A characteristic polynomial for a lattice exciton on a hexagon

The bonds ⟨ij⟩ are 1–2, 1–6, 2–3, 3–4, 4–5, 5–6. An electron hops with amplitude −t and a hole with −t′. They have energy U on the same site and V on bonded sites. Enclose the lowest eigenvalue E₀ for
  (a) t = 2; t′ = 2; U = −8; V = −1
  (b) t = 1; t′ = 4; U = −8; V = −1
  (c) t = 3; t′ = 1; U = −3; V = −1

Bounds are rounded outwards (lower ones down, upper ones up). Percentages come from the rounded numbers as printed.

(a) Let ψ depend on the particles' sites, in the order named. No off-diagonal element is positive, so by Perron–Frobenius some ground state is nonnegative and has every symmetry. Up to the site permutations (1 2 3 4 5 6) and (1 3)(4 6), the amplitudes (with their weights) are ψ₁ on [1,1] (6), ψ₂ on [1,2] (12), ψ₃ on [1,3] (12), ψ₄ on [1,4] (6). The weight w counts the configurations that share an amplitude. H is symmetric for the squared norm Σ wψ², and ⟨H⟩ = Σ wψ(Hψ)/Σ wψ². On the amplitudes, H acts as
  (Hψ)₁ = −8ψ₁ − 8ψ₂
  (Hψ)₂ = −4ψ₁ − ψ₂ − 4ψ₃
  (Hψ)₃ = −4ψ₂ − 4ψ₄
  (Hψ)₄ = −8ψ₃
The sums of the principal minors, size by size, are −8 − 1 = −9; −24 − 16 − 32 = −72; 128 + 256 + 32 = 416; 768. So q(x) = det(x − H) = x⁴ + 9x³ − 72x² − 416x + 768.

Expand about a whole number just below the spectrum: q(−12 + u) = u⁴ − 39u³ + 468u² − 1712u + 576. The roots u are real because H is Hermitian, and positive because the signs alternate. With cₖ the coefficient of uᵏ, Σ 1/u = −c₁/c₀ and Σ 1/u² = (c₁² − 2c₀c₂)/c₀², and each sum exceeds the term of the lowest root. Σ 1/u = 107/36 gives E₀ ≥ −11.6636 (Newton's step), and Σ 1/u² = (1712² − 2·576·468)/576² gives E₀ ≥ −12 + 576/√2391808 ≥ −11.6276. The quotient of the sums is a weighted mean of the roots, so E₀ ≤ −12 + 1712·576/2391808 ≤ −11.5877. The trial state ψ = (9, 4, 2, 1) has Hψ = (−104, −48, −20, −16) and ⟨H⟩ = (−5616 − 2304 − 480 − 96)/(486 + 192 + 48 + 6) = −708/61 ≤ −11.6065.

Hence −11.6276 ≤ E₀ ≤ −11.6065, a gap of 0.59% of the trial energy's depth below the best unsymmetrized configuration (at −8). Numerically (uncertified) E₀ ≈ −11.6266, so the upper bound has 95% of the slack.

(b) Now
  (Hψ)₁ = −8ψ₁ − 10ψ₂
  (Hψ)₂ = −5ψ₁ − ψ₂ − 5ψ₃
  (Hψ)₃ = −5ψ₂ − 5ψ₄
  (Hψ)₄ = −10ψ₃
The minors add to −8 − 1 = −9; −42 − 25 − 50 = −117; 200 + 400 + 50 = 650; 2100. So q(x) = x⁴ + 9x³ − 117x² − 650x + 2100.

Now q(−14 + u) = u⁴ − 47u³ + 681u² − 3058u + 1988. Σ 1/u = 1529/994 gives E₀ ≥ −13.3500, and Σ 1/u² = (3058² − 2·1988·681)/1988² gives E₀ ≥ −14 + 1988/√6643708 ≥ −13.2288. Their quotient gives E₀ ≤ −14 + 3058·1988/6643708 ≤ −13.0849. The trial state ψ = (11, 6, 3, 2) has Hψ = (−148, −76, −40, −30) and ⟨H⟩ = (−9768 − 5472 − 1440 − 360)/(726 + 432 + 108 + 24) = −568/43 ≤ −13.2093.

Hence −13.2288 ≤ E₀ ≤ −13.2093, a gap of 0.37% of the trial energy's depth below the best unsymmetrized configuration (at −8). Numerically E₀ ≈ −13.2223, so the upper bound has 67% of the slack.

(c) Now
  (Hψ)₁ = −3ψ₁ − 8ψ₂
  (Hψ)₂ = −4ψ₁ − ψ₂ − 4ψ₃
  (Hψ)₃ = −4ψ₂ − 4ψ₄
  (Hψ)₄ = −8ψ₃
The minors add to −3 − 1 = −4; −29 − 16 − 32 = −77; 48 + 96 + 32 = 176; 928. So q(x) = x⁴ + 4x³ − 77x² − 176x + 928.

Now q(−10 + u) = u⁴ − 36u³ + 403u² − 1436u + 988. Σ 1/u = 359/247 gives E₀ ≥ −9.3120, and Σ 1/u² = (1436² − 2·988·403)/988² gives E₀ ≥ −10 + 988/√1265768 ≥ −9.1219. Their quotient gives E₀ ≤ −10 + 1436·988/1265768 ≤ −8.8791. The trial state ψ = (9, 7, 5, 4) has Hψ = (−83, −63, −44, −40) and ⟨H⟩ = (−4482 − 5292 − 2640 − 960)/(486 + 588 + 300 + 96) = −2229/245 ≤ −9.0979.

Hence −9.1219 ≤ E₀ ≤ −9.0979, a gap of 0.39% of the trial energy's depth below the best unsymmetrized configuration (at −3). Numerically E₀ ≈ −9.1045, so the lower bound has 73% of the slack.